Weighted clusters for the spin-1/2 XXZ model on the octahedral lattice, J = −1, Δ = −2

Spins 1/2 sit on the infinite octahedral lattice (corner-sharing octahedra, as the anions of a cubic perovskite). Its 3D cell has three sites (A1 to A3), and A2(−1,0,0) is A2 shifted by (−1,0,0) cells. Each cell's twelve bonds are equivalent, with J = −1: A1–A2, A1–A2(−1,0,0), A1–A2(0,0,1), A1–A2(−1,0,1), A1–A3, A1–A3(−1,0,0), A1–A3(0,1,0), A1–A3(−1,1,0), A2–A3, A2–A3(0,1,0), A2–A3(0,0,−1), A2–A3(0,1,−1).
H = Σ J (SˣᵢSˣⱼ + SʸᵢSʸⱼ + Δ SᶻᵢSᶻⱼ) counts each bond once, with Δ = −2 and ħ = 1. Bound the ground-state energy per site, e.

Bounds are rounded outwards (lower ones down, upper ones up). Gaps and percentages come from the printed numbers.

Let t be the mean of ⟨SˣSˣ + SʸSʸ⟩ over the bonds and z that of ⟨SᶻSᶻ⟩ over the bonds. Then e = −4t + 8z. One bond splits by its total Sᶻ, with levels −1, 0, 0.5. Term by term, e ≥ −4 × 1 = −4.0000.

Any state bounds e from above. These repeat a unit along the given cell vectors, perhaps with commuting or disjoint gates on top, so that interval arithmetic can evaluate them on the infinite lattice.
optimized unit | repeated by | e ≤
three unentangled spins | (1,0,0) (0,1,0) (0,0,1) | −1 + 10⁻⁶
three spins with 12 commuting gates exp(−iθSᶻSᶻ), one a bond, in local axes | (1,0,0) (0,1,0) (0,0,1) | −1.2568
one 12-site cluster | (1,1,−2) (1,0,1) (0,1,1) | −1.1571
one 12-site cluster joined by three 4-site gates | (1,1,0) (1,0,−2) (1,−1,0) | −1.2298

For Anderson's cluster bound, spread one cell's total couplings, −12 for t and 24 for z, over the matching terms in a cluster, to make an operator W. Averaged over its symmetry copies, ⟨W⟩ = 3e in the ground state, so e ≥ λ/3 for its lowest eigenvalue λ. The weights can be tuned, and other terms added with weights that cancel over equivalent places, since neither changes that average. These are six of 48 clusters tried with tuned weights, each the best trade-off of bound and simplicity in its size range, except V, picked as a weaker contrast:
I, A1 with four of its eight neighbours: A1, A2(−1,0,0), A3(−1,0,0), A3(−1,1,0), A2(−1,0,1)
II, a triangle with four of its 15 neighbours: A1, A2, A3, A1(1,0,0), A3(0,1,0), A1(0,0,−1), A3(0,0,−1)
III, A1 with its eight neighbours: A1, A2, A3, A2(−1,0,0), A2(0,0,1), A3(−1,0,0), A3(0,1,0), A2(−1,0,1), A3(−1,1,0)
IV, A1 with its eight neighbours and two further sites: A1, A2, A3, A2(−1,0,0), A2(0,0,1), A3(−1,0,0), A3(0,1,0), A2(−1,0,1), A3(−1,1,0), A1(1,0,0), A1(−1,0,0)
V, a triangle with six of its 15 neighbours and three further sites: A1, A2, A3, A1(0,−1,0), A1(0,0,−1), A2(−1,0,0), A2(0,−1,0), A3(−1,0,0), A3(0,0,−1), A1(0,−1,−1), A2(−1,−1,0), A3(−1,0,−1)
VI, a square with two of its 18 neighbours and eight further sites: A1, A2, A1(1,0,0), A2(0,0,1), A3, A3(0,1,0), A1(0,1,0), A1(0,−1,0), A2(0,1,0), A2(0,−1,0), A1(1,1,0), A1(1,−1,0), A2(0,1,1), A2(0,−1,1)

The table has certified lower bounds on e, with the number of free weights in brackets. The gap is from a row's best bound to the best trial state's energy, relative to that energy's magnitude, 1.2568.
cluster | sites | bonds | equal weights | tuned weights | added pair terms | added four-site terms | gap | seconds
I | 5 | 8 | −1.7698 | −1.7208 (2) | none free | −1.7208 (3) | 37% | 0.1
II | 7 | 11 | −1.7573 | −1.5080 (12) | −1.5080 (14) | −1.5067 (94) | 20% | 0.6
III | 9 | 16 | −1.7039 | −1.3861 (2) | none free | −1.3854 (3) | 10% | 1
IV | 11 | 24 | −1.5646 | −1.3851 (4) | −1.3838 (6) | −1.3801 (28) | 9.8% | 3
V | 12 | 24 | −1.6275 | none free | none free | none free | 29% | 0.6
VI | 14 | 28 | −1.6365 | −1.3739 (6) | −1.3490 (10) | not run | 7.3% | 6
On VI, tuned weights close 69% of the gap from −1.6365 and added pair terms 6.6%. The 11 sites of IV beat the 12 of V by 0.2474.

Number the sites of III from 1 to 9. Each row's terms share its weight evenly.
for | terms | equal weight | mean in a ground state of that W | tuned weight
t | 1–2, 1–3, 1–4, 1–5, 1–6, 1–7, 1–8, 1–9 | −6 | 0.222 | −15.4
t | 2–3, 2–7, 3–5, 4–6, 4–9, 5–7, 6–8, 8–9 | −6 | 0.299 | 3.4
z | 1–2, 1–3, 1–4, 1–5, 1–6, 1–7, 1–8, 1–9 | 12 | −0.026 | 18.6
z | 2–3, 2–7, 3–5, 4–6, 4–9, 5–7, 6–8, 8–9 | 12 | −0.139 | 5.4
Equal weights let z be −0.139 on 2–3 but −0.026 on the equivalent 1–2. Tuning gives these two terms the weights 0.68 and 2.3, and both means become −0.047 in a mixture of the tuned W's lowest states. For total Sᶻ = 1/2, 3/2, 5/2, 7/2, 9/2, W's lowest levels are −4.1589, −4.1485, −4.1431, −4.1484, 6.0000. With these rounded weights, interval Cholesky factorization proves W ≥ −4.1590, so e ≥ −1.3864. The table's −1.3861 comes from a separate certificate, with the weights tuned to seven decimals.

The best lower bound is the table's entry for VI with added pair terms, whose certificate isn't printed. So −1.3490 ≤ e ≤ −1.2568, which is 0.2568 to 0.3490 below the unentangled state's −1. Diagonalizing 12 sites with periods (1,1,1) (1,1,−1) (1,−1,1) gives an uncertified −1.3755, which the lower bound rules out for the infinite lattice.
uncertified mean | optimum of cluster VI | best trial state | difference × coefficient in e
t | 0.2499 | 0.2485 | 0.0056
z | −0.0437 | −0.0329 | 0.0864
The last column adds up to 0.0920, which differs from cluster VI's gap of 0.0922 owing to rounding.

Retuning cluster IV, without added terms, at other values of Δ gives these bounds, beside its uncertified means:
Δ | e ≥ | t | z
−3.5 | −1.7506 | 0.19 | −0.07
−3 | −1.6146 | 0.21 | −0.07
−2.5 | −1.4900 | 0.23 | −0.06
−1.5 | −1.3038 | 0.27 | −0.04
−1 | −1.2325 | 0.27 | −0.03
0 | −1.1047 | 0.28 | −0.03
Used as a trial state at another Δ, the original ground state has energy e + (−4z)(Δ + 2), which can't be below that row's bound. Since e ≤ −1.2568, Δ = 0 gives z ≤ (−1.1047 + 1.2568)/(−8) ≤ −0.019 and Δ = −3.5 gives z ≥ (−1.7506 + 1.2568)/6 ≥ −0.083.